12 + 4 unequal charges on the sphere S² with the inverse-cube repulsion 1/r³

16 classical particles lie on the unit sphere in ℝ³: 12 of kind A with charge q = 1 and 4 of kind B with charge q = 10. A pair at chord distance r has the energy qq′ times 1/r³. Enclose the lowest total energy E₀.

Bounds are rounded outwards (lower ones down, upper ones up). Unless stated otherwise, gaps come from the printed bounds, and shares of the gap are rounded so that they add up.

With t = x·y = 1 − r²/2, two unit charges have f(t) = 1/(2 − 2t)^(3/2). The zonal polynomials of S² are P₁ = t, P₂ = (3t² − 1)/2, P₃ = (5t³ − 3t)/2, P₄ = (35t⁴ − 30t² + 3)/8, … By the addition theorem, Σ_ij z_i z_j P_k(t_ij) ≥ 0 for any weights z.

First take z = q. Then any h = Σ c_k P_k ≤ f with c₁, c₂, … ≥ 0 gives E₀ ≥ [2704c₀ − 412h(1)]/2, as Σq = 52 and Σq² = 412. That is the Delsarte–Yudin problem for M = 676/103 ≈ 6.563 equal particles. If their low multipoles vanished, a particle's partners would have Σ t^j = M⟨t^j⟩ − 1, with the uniform average ⟨t^j⟩, that is −1, 1.1877, −1, 0.3126, … The best h of degree m touches f at the nodes t of their Gauss or Radau rule, with weights w, and proves 206 Σ w f. The table uses the unrounded t and w.
m | t (w) | f(t) | lower bound
1 | −0.180 (5.56) | 0.2759 | 316
2 | −1 (1.18), 0.041 (4.38) | 0.1250, 0.3765 | 370
3 | −0.865 (1.55), 0.085 (4.01) | 0.1388, 0.4037 | 378.1

A single h touches f at the same t for all pairs, whatever their charges. Instead give pairs of the kinds a and b their own h_ab = c_ab + Σ G_k[a, b] P_k ≤ f. If the matrices G_k are positive semidefinite, each multipole term T_k = ½ Σ_ij q_i q_j G_k[a_i, a_j] P_k(t_ij) is nonnegative, and E is a constant plus Σ_pairs qq′(f − h_ab) + Σ T_k. A certificate of degree 4, checked in interval arithmetic, is
h_AA = 0.89529 + 2.0777 P₁ + 2.3107 P₂ + 1.9273 P₃ + 0.924 P₄
h_AB = 0.70729 + 1.1126 P₁ + 0.8244 P₂ + 0.3829 P₃ + 0.0887 P₄
h_BB = 0.49409 + 0.5958 P₁ + 0.2942 P₂ + 0.0761 P₃ + 0.0086 P₄
The G_k pass an exact positivity test, with determinants 1.5×10⁻⁵, 0.00017, 5.5×10⁻⁵, 7.9×10⁻⁵. The constant is qq′c_ab for each pair, less ½q² Σ_k G_k[a, a] for each particle:
E₀ ≥ 66 × 0.89529 + 480 × 0.70729 + 600 × 0.49409 − 6 × 7.2397 − 200 × 0.9747 = 456.66414.

Semidefinite programs give the best certificates. The middle columns are the dual optimum's nearest shell with at least 0.05 partners, as t (partners), and are uncertified.
degree | A around A | A around B | B around B | lower bound | seconds
1 | 0.094 (11) | −0.079 (12) | −0.285 (3) | 324 | 0.07
2 | 0.434 (6.97) | 0.197 (10.02) | −0.143 (2.33) | 396.3 | 0.1
4 | 0.719 (4.02) | 0.368 (7.43) | −0.169 (2.48) | 456.7 | 0.2
5 | 0.74 (3.04) | 0.412 (7.27) | −0.178 (2.18) | 465.9 | 0.2
6 | 0.747 (2.46) | 0.45 (6.87) | −0.125 (1.07) | 472.90 | 0.2
10 | 0.74 (2.26) | 0.469 (6.7) | −0.153 (0.34) | 474.96 | 0.4
18 | 0.745 (2.22) | 0.468 (6.71) | −0.138 (0.44) | 475.06 | 0.97

The best of 800 numerical descents (point group D2d) has its nearest pairs in these ranges (up to four in a row).
pairs | t (partners) | energy of all such pairs
A around A | 0.78 (1.33), 0.72 (0.67), 0.63 (0.67), 0.17 (1.33) | 55.063
A around B | 0.5 to 0.45 (6), 0.05 (1), −0.17 (2), −0.78 (2) | 278.264
B around B | −0.05 (1), −0.47 (2) | 144.620
So 475.06 ≤ E₀ ≤ 477.95. Relative to the upper bound, the gap is 21% with a single h of degree 3, and with matrices 32% at degree 1, 17% at 2, 4.4% at 4, 2.5% at 5, 1.1% at 6, 0.63% at 10 and 0.60% at 18.

From unrounded values, the last gap comes from f − h on AB pairs (24%), f − h on AA pairs (22%), T₈ (11%), T₄ (9%) and other terms, each no larger (34% in all). In the degree-18 certificate, the top eigenvectors of G₁, G₂, …, times the charges, weight a B 4.61, 3.13, 1.68, 0.38, −0.71, −1.43, −1.04 times as much as an A, against the charge ratio 10.